Squares of differential operators for a quartic dispersion

(a) On the line, with p = −i d/dx, let H = p⁴ + 3px²p − 2p² + 4x². Enclose E₀, the infimum of ⟨H⟩.
(b) As in (a), with H = p⁴ + 6px²p − 2p² + 4x².

Bounds are rounded outwards (lower ones down, upper ones up). Gaps and percentages come from the rounded numbers as printed.

(a) H is real, so take ψ real. Products are reduced by parts: ∫fψψ′ = −½∫f′ψ², ∫fψ′ψ″ = −½∫f′ψ′² and ∫fψψ″ = ∫(½f″ψ² − fψ′²).

The squares
  ‖ψ″ + (5/4)ψ‖² = ⟨p⁴ − (5/2)p² + 25/16⟩
  3‖xψ′‖² = ⟨3px²p⟩
  (1/2)‖ψ′ + (11/4)xψ‖² = ⟨(1/2)p² + (121/32)x² − 11/8⟩
  (7/32)‖xψ‖² = ⟨(7/32)x²⟩
add up to ⟨H + 3/16⟩, so E₀ ≥ −3/16 > −0.188.

Mixing xψ′ into the squares does better:
  ‖ψ″ + (17/10)xψ′ + (3/2)ψ‖² = ⟨p⁴ + (289/100)px²p − (47/10)p² − 3/10⟩
  (11/100)‖xψ′ + (5/11)ψ‖² = ⟨(11/100)px²p − 3/110⟩
  (27/10)‖ψ′ + (65/54)xψ‖² = ⟨(27/10)p² + (845/216)x² − 13/4⟩
  (19/216)‖xψ‖² = ⟨(19/216)x²⟩
These add up to ⟨H − 787/220⟩, so E₀ ≥ 787/220 > 3.577.

The state e^(−3x²/4) has ⟨p⁴⟩ = 27/16, ⟨px²p⟩ = 3/4, ⟨p²⟩ = 3/4 and ⟨x²⟩ = 1/3, so E₀ ≤ 27/16 + 9/4 − 3/2 + 4/3 = 181/48 < 3.771.

So 3.577 ≤ E₀ ≤ 3.771, a gap of 6.0% of the height above the least value of H's Weyl symbol (3.22). Numerically (uncertified) E₀ ≈ 3.7185. On the same scale the lower bounds −0.188 and 3.577 miss it by 121% and 4.4%, and the upper by 1.6%.

(b) The squares
  ‖ψ″ + (3/2)ψ‖² = ⟨p⁴ − 3p² + 9/4⟩
  6‖xψ′‖² = ⟨6px²p⟩
  ‖ψ′ + 2xψ‖² = ⟨p² + 4x² − 2⟩
add up to ⟨H + 1/4⟩, so E₀ ≥ −1/4 = −0.25.

Mixing xψ′ into the squares does better:
  ‖ψ″ + (12/5)xψ′ + (9/5)ψ‖² = ⟨p⁴ + (144/25)px²p − 6p² − 27/25⟩
  (6/25)‖xψ′ + (1/3)ψ‖² = ⟨(6/25)px²p − 4/75⟩
  4‖ψ′ + xψ‖² = ⟨4p² + 4x² − 4⟩
These add up to ⟨H − 77/15⟩, so E₀ ≥ 77/15 > 5.13.

The state e^(−3x²/4) has ⟨p⁴⟩ = 27/16, ⟨px²p⟩ = 3/4, ⟨p²⟩ = 3/4 and ⟨x²⟩ = 1/3, so E₀ ≤ 27/16 + 9/2 − 3/2 + 4/3 = 289/48 < 6.03.

So 5.13 ≤ E₀ ≤ 6.03, a gap of 24% of the height above the least value of H's Weyl symbol (3.70). Numerically (uncertified) E₀ ≈ 5.703. On the same scale the lower bounds −0.25 and 5.13 miss it by 161% and 15%, and the upper by 8.8%.